Stability against breakup of d π⁺ p̄ π⁻

Four point charges move in continuous three-dimensional space, with H = Σ pᵢ²/2mᵢ + Σᵢ<ⱼ qᵢqⱼ/rᵢⱼ and ħ = 1. Particles 1 to 4 are d, p̄, π⁺, π⁻, with charges +1, −1, +1, −1 and masses 17.75, 8.88, 1.321, 1.321 in muon masses, so that energies are in muonic hartree. Only Coulomb forces act, and nothing decays. E is the bottom of the spectrum, at zero total momentum. Labels such as 12 name groups of particles. Is there a bound state, and by how much?

All bounds are rounded outwards (lower ones down, upper ones up). Percentages come from the printed numbers and, except the first trial function's, are rounded down.

By the HVZ theorem the continuum starts at the lowest breakup into two fragments. A trial energy proves binding only against lower bounds on those. A fragment with no attraction counts as 0, and a pair with attraction −g/r and ν = 1/mᵢ + 1/mⱼ has −g²/(2ν). Triples are bounded below by a verified local energy (Barta) or by their pairs. Upper bounds come from Gaussians or from their own breakups. Rounded outwards:
12 (d p̄): g = 1, ν = 1/17.75 + 1/8.88, energy [−2.959445, −2.959444]
14 (d π⁻): g = 1, ν = 1/17.75 + 1/1.321, energy [−0.614749, −0.614748]
23 (p̄ π⁺): g = 1, ν = 1/8.88 + 1/1.321, energy [−0.574968, −0.574967]
34 (π⁺ π⁻): g = 1, ν = 1/1.321 + 1/1.321, energy −0.33025
123 (d p̄ π⁺): [−2.965160, −2.959444], not shown to be below its pair 12
124 (d p̄ π⁻): [−2.964680, −2.959444], not shown to be below its pair 12
134 (d π⁺ π⁻): [−0.615610, −0.614748], not shown to be below its pair 14
234 (p̄ π⁺ π⁻): [−0.575960, −0.574967], not shown to be below its pair 23

The breakups are:
fragments | their charges | energy
12 + 34 | 0, 0 | [−3.289695, −3.289694]
124 + 3 | −1, +1 | [−2.964680, −2.959444]
123 + 4 | +1, −1 | [−2.965160, −2.959444]
14 + 23 | 0, 0 | [−1.189717, −1.189715]
134 + 2 | +1, −1 | [−0.615610, −0.614748]
234 + 1 | −1, +1 | [−0.575960, −0.574967]
13 + 24 | +2, −2 | 0
The lowest is 12 + 34.

A first trial function is exp(−Σ aᵢⱼrᵢⱼ²), with a₁₂ = 9.9, a₁₄ = 0.0029, a₂₃ = 0.0025, a₃₄ = 0.12 and the rest zero. Its kinetic energy is (3/2)Σaν ≈ (3/2)(9.9 × 0.1690 + 0.0029 × 0.8133 + 0.0025 × 0.8696 + 0.12 × 1.514) ≈ 2.79. Each ⟨1/r⟩ is √(8/(πΩ)), where Ω is the pair's resistance in a network of conductances aᵢⱼ: Ω₁₂ = 0.1010, Ω₁₃ = 187.6, Ω₁₄ = 187.0, Ω₂₃ = 187.6, Ω₂₄ = 187.0, Ω₃₄ = 8.241. The potential energy is −5.021 + 0.1165 − 0.1167 − 0.1165 + 0.1167 − 0.5559 ≈ −5.58. The total, about −2.79, is 15% short of −3.289695.

Sums of such Gaussians, with every aᵢⱼ locally optimized as a random search adds terms, under a growing cap on their widths, give in ball arithmetic the upper bounds U. Margins are relative, and rounded down.
Gaussians | U | margin below −3.289695 | seconds
1 | −2.7888 | −15.3% | 0.1
3 | −3.2192 | −2.15% | 0.5
8 | −3.2812 | −0.259% | 1.2
20 | −3.288890 | −0.0245% | 2.8
60 | −3.289506 | −0.00575% | 6.0
200 | −3.289626 | −0.00210% | 21
With one Gaussian, this search didn't improve on the function above.

The best U stays 6.8×10⁻⁵ above the fragments' upper bound, with ⟨r₂₄⟩ = 86 in the last trial state. So no binding is found, though these bounds don't exclude it. A separate splitting of H into triples gives E ≥ −3.301, so the binding energy is at most 0.0114.